Weighted Anderson clusters for the spin-1 Heisenberg twisted AB₂ chain

Each cell n ∈ ℤ has spins aₙ, bₙ and cₙ of length 1 (ħ = 1), and

H = Σₙ [aₙ·bₙ + cₙ·aₙ₊₁ + 0.5 (aₙ·cₙ + bₙ·aₙ₊₁)].

Bound the ground-state energy per cell, e, by sharing each coupling among its copies in a finite cluster, equally and then optimally.

Gaps and percentage ranges come from the printed, rounded bounds, and the ranges are rounded outwards (lower ends down, upper ends up).

If the translates of K add up to H, then e is at least K's lowest level. All bounds are verified and rounded outwards. On the consecutive sites a₁, b₁, c₁, a₂ (written a₁…a₂), equal shares give

K = a₁·b₁ + c₁·a₂ + (1/2) (a₁·c₁ + b₁·a₂).

For total spin 0, with a₁ + b₁ of length 0, 1 or 2, the matrix is [[−4, −2√3/3, 0], [−2√3/3, −5/2, −√15/6], [0, −√15/6, 1/2]]. The sectors of K begin at −2 − √7 ≈ −4.646 for total spin 0 (3 multiplets), −3.851 for 1 (6), −2.303 for 2 (6), 0 for 3 (3) and 3 for 4 (1). So e ≥ −4.646.

On a₁…b₂, equal shares give

K = (1/2) (a₁·b₁ + a₂·b₂ + a₁·c₁ + b₁·a₂) + c₁·a₂.

The lowest sectors of K begin at −3.503 for total spin 0 (6 multiplets), −4.142 for 1 (15), −3.410 for 2 (15) and −2.129 for 3 (10). So e ≥ −4.142.

The lowest multiplet has ⟨a₁·b₁⟩ = −1.57 and ⟨a₂·b₂⟩ = −1.17. To first order, moving part of a positive coupling to a copy with a higher mean raises the level. Optimizing and rounding gives

K = 0.25 a₁·b₁ + 0.75 a₂·b₂ + c₁·a₂ + 0.5 a₁·c₁ + 0.5 b₁·a₂.

The lowest sectors of K begin at −3.448 for total spin 0, −4.088 for 1, −3.509 for 2 and −2.503 for 3. So e ≥ −4.088.

Matrix-product states of bond dimension χ give e ≤ −3.623 (χ = 2), −3.752 (χ = 4) and −3.758 (χ = 8 to 48). For 8 of the 14 clusters tried, picked by their results, the table has the lower bound with equal shares, that level's total spin, and the bound with optimized shares. A gap is the distance to −3.758 as a fraction of |e| ≈ 3.758.

cluster | spins | states | equal shares | total spin | gap | optimized | gap | time
a₁…a₂ | 4 | 81 | −4.646 | 0 | 24% | −4.646 | 24% | 0.01 s
a₁…b₂ | 5 | 243 | −4.142 | 1 | 10% | −4.088 | 8.8% | 0.04 s
b₁…c₂ | 5 | 243 | −3.832 | 3 | 2.0% | −3.832 | 2.0% | 0.01 s
c₁…a₃ | 5 | 243 | −4.142 | 1 | 10% | −4.088 | 8.8% | 0.04 s
a₁…c₂ | 6 | 729 | −4.000 | 2 | 6.4% | −3.828 | 1.9% | 0.09 s
b₁…b₃ | 7 | 2187 | −3.857 | 3 | 2.6% | −3.816 | 1.5% | 0.1 s
b₁…c₃ | 8 | 6561 | −3.797 | 4 | 1.0% | −3.794 | 0.96% | 0.3 s
a₁…c₃ | 9 | 19683 | −3.907 | 3 | 4.0% | −3.791 | 0.88% | 2 s

So −3.791 ≤ e ≤ −3.758. The lower bound comes from the row a₁…c₃, whose shares are listed below. The cluster a₁…b₂, which cuts c₀·a₁, b₀·a₁ on the left and a₂·c₂, b₂·a₃ on the right, leaves an optimized gap of 0.330, which is 4.5 times the 0.074 of b₁…c₂, which cuts a₁·b₁, a₁·c₁ on the left and c₂·a₃, b₂·a₃ on the right. On b₁…b₃ optimizing gains 0.041. With the rest kept equal, reweighting aₙ·bₙ and cₙ·aₙ₊₁ alone recovers 53% of the unrounded gain; bₙ·aₙ₊₁ alone, 0.7% (separate gains need not add up).

On a₁…c₃, the rounded shares below, listed from left to right, prove e ≥ −3.791. At the optimum, some state of the lowest level gives all copies of a term one mean. The means are uncertified.

term | copies' means at equal shares | new shares | common mean at the optimum | trial state
aₙ·bₙ | −1.69, −1.22, −1.27 | 0.02, 0.55, 0.43 | −1.370 | −1.372
cₙ·aₙ₊₁ | −1.49, −1.47 | 0.5, 0.5 | −1.381 | −1.372
aₙ·cₙ | −1.16, −0.88, −0.99 | −0.01, 0.3, 0.21 | −1.045 | −1.015
bₙ·aₙ₊₁ | −1.03, −1.08 | 0.25, 0.25 | −1.035 | −1.015

The classical energy is −3, so fluctuations deepen it by 25.2 to 26.4%. Linear spin-wave theory gives −3.7225, above [−3.791, −3.758].

With coupling J on aₙ·cₙ and bₙ·aₙ₊₁, the cluster a₁…b₂ has these rounded best shares. The upper bounds use χ ≤ 16.

J | equal-share bound | shares of aₙ·bₙ | e ≥ | e ≤
0.25 | −3.586 | 0.25, 0.75 | −3.492 | −3.301
0.75 | −4.818 | 0.25, 0.75 | −4.781 | −4.300
1 | −5.565 | 0.25, 0.75 | −5.536 | −4.893
1.5 | −7.194 | 0.3, 0.7 | −7.170 | −6.170